Stability against breakup of charges (+3, +3, −2, −2, −2) of masses (3, 3, 1.5, 1.5, 1) in a plane

Five point charges move in a continuous plane, with H = Σ pᵢ²/2mᵢ + Σᵢ<ⱼ qᵢqⱼ/rᵢⱼ and ħ = 1. Particles 1 to 5 have charges +3, +3, −2, −2, −2 and masses 3, 3, 1.5, 1.5, 1. E is the bottom of the spectrum, at zero total momentum, with identical particles symmetric in space. Labels such as 13 name groups of particles. Is there a bound state, and by how much?

All bounds are rounded outwards (lower ones down, upper ones up). Percentages come from the printed numbers and, except the first trial function's, are rounded down.

By the HVZ theorem the continuum starts at the lowest breakup into two fragments. A trial energy proves binding only against lower bounds on those. A fragment with no attraction counts as 0, and a pair with attraction −g/r and ν = 1/mᵢ + 1/mⱼ has −2g²/ν. Triples are bounded below by a verified local energy (Barta) or by their pairs, and quadruples by a splitting into triples. Upper bounds come from Gaussians or from their own breakups. Rounded outwards:
13, 14, 23, 24: g = 6, ν = 1, energy −72
15, 25: g = 6, ν = 4/3, energy −54
123, 124: [−72.189, −72.000], not shown to be below its pair 13
125: [−54.096, −54.000], not shown to be below its pair 15
134, 234: [−97.362, −96.841], at least 34% below its pair 13
135, 145, 235, 245: [−86.526, −86.071], at least 19% below its pair 13
1234: [−175.982, −151.405]
1235, 1245: [−155.295, −132.610]
1345, 2345: [−102.617, −96.841]

The breakups, up to symmetry, are:
fragments | their charges | energy
135 + 24 | −1, +1 | [−158.526, −158.071]
1234 + 5 | +2, −2 | [−175.982, −151.405]
134 + 25 | −1, +1 | [−151.362, −150.841]
1235 + 4 | +2, −2 | [−155.295, −132.610]
1345 + 2 | −3, +3 | [−102.617, −96.841]
123 + 45 | +4, −4 | [−72.189, −72.000]
125 + 34 | +4, −4 | [−54.096, −54.000]
345 + 12 | −6, +6 | 0
The threshold is in [−175.982, −158.071]. If the lowest breakup has oppositely charged fragments, their 1/r tail binds them. Here every breakup is of that type. So the system is bound whatever a trial function gives.

A first trial function is exp(−Σ aᵢⱼrᵢⱼ²), with a₁₃ = a₁₄ = a₂₃ = a₂₄ = 20, a₁₅ = a₂₅ = 10 and the rest zero. Its kinetic energy is Σaν ≈ (4 × 20 × 1 + 2 × 10 × 4/3) ≈ 106.7. Each ⟨1/r⟩ is √(2π/Ω), where Ω is the pair's resistance in a network of conductances aᵢⱼ: Ω₁₂ = 0.04000, Ω₁₃ = Ω₁₄ = Ω₂₃ = Ω₂₄ = 0.03500, Ω₁₅ = Ω₂₅ = 0.06000, Ω₃₄ = 0.05000, Ω₃₅ = Ω₄₅ = 0.07500. The potential energy is 9 × 12.53 − 24 × 13.40 − 12 × 10.23 + 4 × 11.21 + 8 × 9.153 ≈ −213.5. The total, about −106.8, is 39% short of −175.982.

Sums of such Gaussians, symmetrized and with every aᵢⱼ locally optimized as a random search adds terms, under a growing cap on their widths, give in ball arithmetic the upper bounds U. Margins are relative, and rounded down.
Gaussians | U | margin below −175.982 | below −158.071 (no proof) | seconds
1 | −141.2 | −19.8% | −10.7% | 0.03
4 | −174.0 | −1.13% | 10.0% | 0.2
12 | −184.7 | 4.95% | 16.8% | 0.8
35 | −188.215 | 6.95% | 19.0% | 2.2
100 | −188.869 | 7.32% | 19.4% | 6.8
300 | −188.967 | 7.37% | 19.5% | 39

U first passes −175.982 with 12 Gaussians. The system is bound, by at least 12.9. A separate splitting of H into triples gives E ≥ −261.44, so the binding energy is at most 104.

In the last trial state (⟨1/r⟩ is rounded so as to raise the energy, and ⟨r⟩ is uncertified):
pairs | qᵢqⱼ | ⟨1/r⟩ | ⟨r⟩ | ⟨r⟩ of the pair alone
12 | +9 | 9.7385 | 0.143 | –
13, 14, 23, 24 | −6 | 17.558 | 0.117 | 0.0833
15, 25 | −6 | 13.543 | 0.145 | 0.111
34 | +4 | 10.789 | 0.149 | –
35, 45 | +4 | 9.3993 | 0.171 | –